CH₄⁹⁺ as a bow tie: a two-sided bound from Temple's inequality, with the next level bounded by Sturmians

An electron moves around these fixed nuclei, with positions (x, y, z) in bohr:
  1: charge 6 at (0, 0, 0)
  2: charge 1 at (0.313, 0.144, 0)
  3: charge 1 at (0.313, −0.144, 0)
  4: charge 1 at (−0.313, 0.144, 0)
  5: charge 1 at (−0.313, −0.144, 0)
E is the ground-state energy. In atomic units, without the constant repulsion between the nuclei, H = −∇²/2 + V, where V is the sum over the nuclei of −(charge)/(distance from the nucleus). Write Δ for ∇².
A variational calculation with many Gaussians gives E ≈ −29.206 (computed). It guides the search, but the proof does not rely on it. The task is to bound E from both sides, without a basis set. Proved bounds are rounded outwards at each step, and the window comes from the printed bounds.

Let E₁ be the next level among states that are even in x, y and z, as the lowest one is. On these states (H − E)(H − E₁) ≥ 0, as no level lies between. For a trial state with mean ⟨H⟩ < E₁ and variance σ² = ⟨H²⟩ − ⟨H⟩², that gives
  ⟨H⟩ − σ²/(E₁ − ⟨H⟩) ≤ E ≤ ⟨H⟩ (Temple's inequality).
E₁ may be replaced by a proved lower bound that is still above ⟨H⟩, but not by a variational estimate, which is too high. So first bound E₁ from below.

Let T = (k² − ∇²)/2. By the Birman–Schwinger principle, H has as many levels below −k²/2 as −kT⁻¹V has eigenvalues above k. For one nucleus of charge Z, that operator's eigenvalues are Z/n, and its eigenfunctions are the Sturmians of shell n, which are hydrogen-like orbitals that all have the exponent k. Keep the shells n ≤ N on each nucleus, and raise its other eigenvalues to Z/(N + 1). In the inner product ⟨f|T|g⟩, that gives
  −kT⁻¹V ≤ C + F,
where the number C is the sum of Z/(N + 1) over the nuclei, and F is the sum of Z(1/n − 1/(N + 1)) times the projection on each shell that is kept. F has finite rank, so its eigenvalues are those of a small matrix of the Sturmians' overlaps. These are polynomials times exponentials, such as (1 + kR) exp(−kR) for two 1s Sturmians a distance R apart. If C plus F's second largest eigenvalue on these states is at most k, then E₁ ≥ −k²/2. Each step tries one more shell on each group of nuclei, up to N = 3, and keeps the best if it gains enough. Here are the smallest such k, rounded up, as shells are added, where N is listed for the groups of nuclei {1} and {2, 3, 4, 5}:
  N | size of the matrix | C | k | F's two largest eigenvalues | −k²/2, rounded down
  1, 1 | 2 | 5.000 | 5.45 | 3.454, 0.442 | −14.9
  2, 1 | 3 | 4.000 | 5.27 | 4.481, 1.266 | −13.9
  1, 2 | 5 | 4.333 | 4.91 | 4.071, 0.568 | −12.1 (kept)
  2, 2 | 6 | 3.333 | 4.73 | 5.117, 1.395 | −11.2
  1, 3 | 11 | 4.000 | 4.72 | 4.425, 0.717 | −11.2 (kept)
One more step, not shown, raises the bound by less than 5% of its distance from the computed E, so it is not kept. At k = 4.72, the condition was verified in interval arithmetic, which proves E₁ ≥ −11.2.

Terms that are alike share a coefficient, and are written as sums:
  Σ is over all the nuclei
  Σ_B is over nuclei 2, 3, 4 and 5
  Σ_L is over the pairs (1, 2), (1, 3), (1, 4) and (1, 5), 0.34 apart
  Σ_T is over the triples (1, 2, 3) and (1, 4, 5)
Inside a sum, a, b and d are the electron's distances from the first, second and third nucleus. So |∇a| = 1 and Δa = 2/a, and c = ∇a·∇b is the cosine of the angle between the directions to the two nuclei. Also r² = x² + y² + z².

Now take ψ = P, with P a combination of Slater-like functions, so that Hψ = VP − ΔP/2. The variance is the mean square of Hψ/ψ − ⟨H⟩, the deviation of the local energy. The tables of regions show where that is large, but do not steer the search. Each round scans a fixed list of functions, with exponents and constants sized from the variational calculation, skipping any that are nearly combinations of those in use. Of the candidates that do not raise ⟨H⟩ too far, it keeps the one that gives the least σ². The others shown are sampled afterwards, favouring a low σ² or ⟨H⟩ but leaving out near-ties with the one kept. These rounds are only computed, and the last state is then treated rigorously.

Using the computed E, draw an exponent at random near 0.9√(−2E), and round it. Start with equal orbitals on all the nuclei, P = Σ(exp(−7.3a)).
Then ⟨H⟩ ≈ −20.9 and σ² ≈ 810. Temple's correction is about 810/9.7 ≈ 84.

Round 1. The variance comes from these regions:
  region | probability | share of σ² | mean deviation there
  within 0.1 of nucleus 1 | 4% | 4% | −29
  within 0.1 of nucleus 2, 3, 4 or 5 | 12% | 82% | 50
  in between | 70% | 13% | −5
  over 0.3 from every nucleus | 14% | 1% | −8
Some of the candidates have these Laplacians:
  f = Σ_L(exp(−5.84a − 1.46b)), Δf = Σ_L((−11.68/a − 2.92/b + 2.1316(17 + 8c)) exp(−5.84a − 1.46b)).
  f = Σ_B(exp(−7.3a)/(0.5 + a)), Δf = Σ_B((−14.6/(a(0.5 + a)) + 53.29/(0.5 + a) − 2/(a(0.5 + a)²) + 14.6/(0.5 + a)² + 2/(0.5 + a)³) exp(−7.3a)).
  f = Σ_L(ab exp(−10a − 10b)), Δf = Σ_L((2a/b + 2b/a − 20a(2 + c) − 20b(2 + c) + 2c + 200ab(1 + c)) exp(−10a − 10b)).
  f = Σ_B(exp(−7.3a)), Δf = Σ_B((53.29 − 14.6/a) exp(−7.3a)).
With the coefficients that minimize σ² for each of the 90 candidates, the results include:
  function | its coefficient | ⟨H⟩ | σ²
  Σ_L(exp(−5.84a − 1.46b)) | 35 | −29.198 | 0.932
  Σ_T((a + b + d) exp(−2.5a − 2.5b − 2.5d)) | 38 | −24.293 | 165
  Σ_B(exp(−7.3a)/(0.5 + a)) | −0.41 | −26.917 | 73.2
  Σ_L(ab exp(−10a − 10b)) | 210 | −22.862 | 573
  Σ_B(exp(−7.3a)) | −0.95 | −28.915 | 65.9
Keep Σ_L(exp(−5.84a − 1.46b)). Rounded, P = Σ(exp(−7.3a)) + 40 Σ_L(exp(−5.84a − 1.46b)).
Then ⟨H⟩ ≈ −29.198 and σ² ≈ 0.94. Temple's correction is about 0.94/18 ≈ 0.052.

Round 2. The variance comes from these regions:
  region | probability | share of σ² | mean deviation there
  within 0.1 of nucleus 1 | 13% | 45% | −0.1
  within 0.1 of nucleus 2, 3, 4 or 5 | 2% | 2% | −0.3
  in between | 73% | 48% | 0.1
  over 0.3 from every nucleus | 12% | 5% | −0.6
Some of the candidates have these Laplacians:
  f = Σ_L(exp(−3.65a − 7.3b)), Δf = Σ_L((−7.3/a − 14.6/b + 13.3225(5 + 4c)) exp(−3.65a − 7.3b)).
  f = Σ_L(exp(−5a − 5b)), Δf = Σ_L((−10/a − 10/b + 50 + 50c) exp(−5a − 5b)).
  f = exp(−10√(0.05 + r²)), Δf = (100r²/(0.05 + r²) + 10r²/((0.05 + r²)√(0.05 + r²)) − 30/√(0.05 + r²)) exp(−10√(0.05 + r²)).
  f = Σ_L(b exp(−7.3a)), Δf = Σ_L((2/b − 14.6b/a + 53.29b − 14.6c) exp(−7.3a)).
  f = Σ_L((a − b)² exp(−3.65a − 3.65b)), Δf = Σ_L((4(a − b)/a − 7.3(a − b)²/a − 4(a − b)/b − 7.3(a − b)²/b + 4(1 − c) + 26.645(1 + c)(a − b)²) exp(−3.65a − 3.65b)).
With the coefficients that minimize σ² for each of the 89 candidates, the results include:
  function | its coefficient | ⟨H⟩ | σ²
  Σ_L(exp(−3.65a − 7.3b)) | −2.2 | −29.2035 | 0.523
  Σ_L(exp(−5a − 5b)) | −3.8 | −29.2036 | 0.458
  exp(−10√(0.05 + r²)) | −19 | −29.1999 | 0.487
  Σ_L(b exp(−7.3a)) | 5.8 | −29.2033 | 0.222
  Σ_L((a − b)² exp(−3.65a − 3.65b)) | 24 | −29.1949 | 0.683
Keep Σ_L(b exp(−7.3a)). Rounded, P = Σ(exp(−7.3a)) + 26 Σ_L(exp(−5.84a − 1.46b)) + 6 Σ_L(b exp(−7.3a)).
Then ⟨H⟩ ≈ −29.203 and σ² ≈ 0.22. Temple's correction is about 0.22/18 ≈ 0.012.
One more round finds a smaller σ², but it is below the search's preset floor on σ², so that state is not kept, and the search stops.

For the last state kept, integration with interval arithmetic on boxes, with separate bounds at the nuclei and far away, gives −29.2042 ≤ ⟨H⟩ ≤ −29.2021 and σ² ≤ 0.224. Temple's correction is at most 0.224/18.0 ≤ 0.0125, which proves −29.2167 ≤ E ≤ −29.2021, a window of 0.015.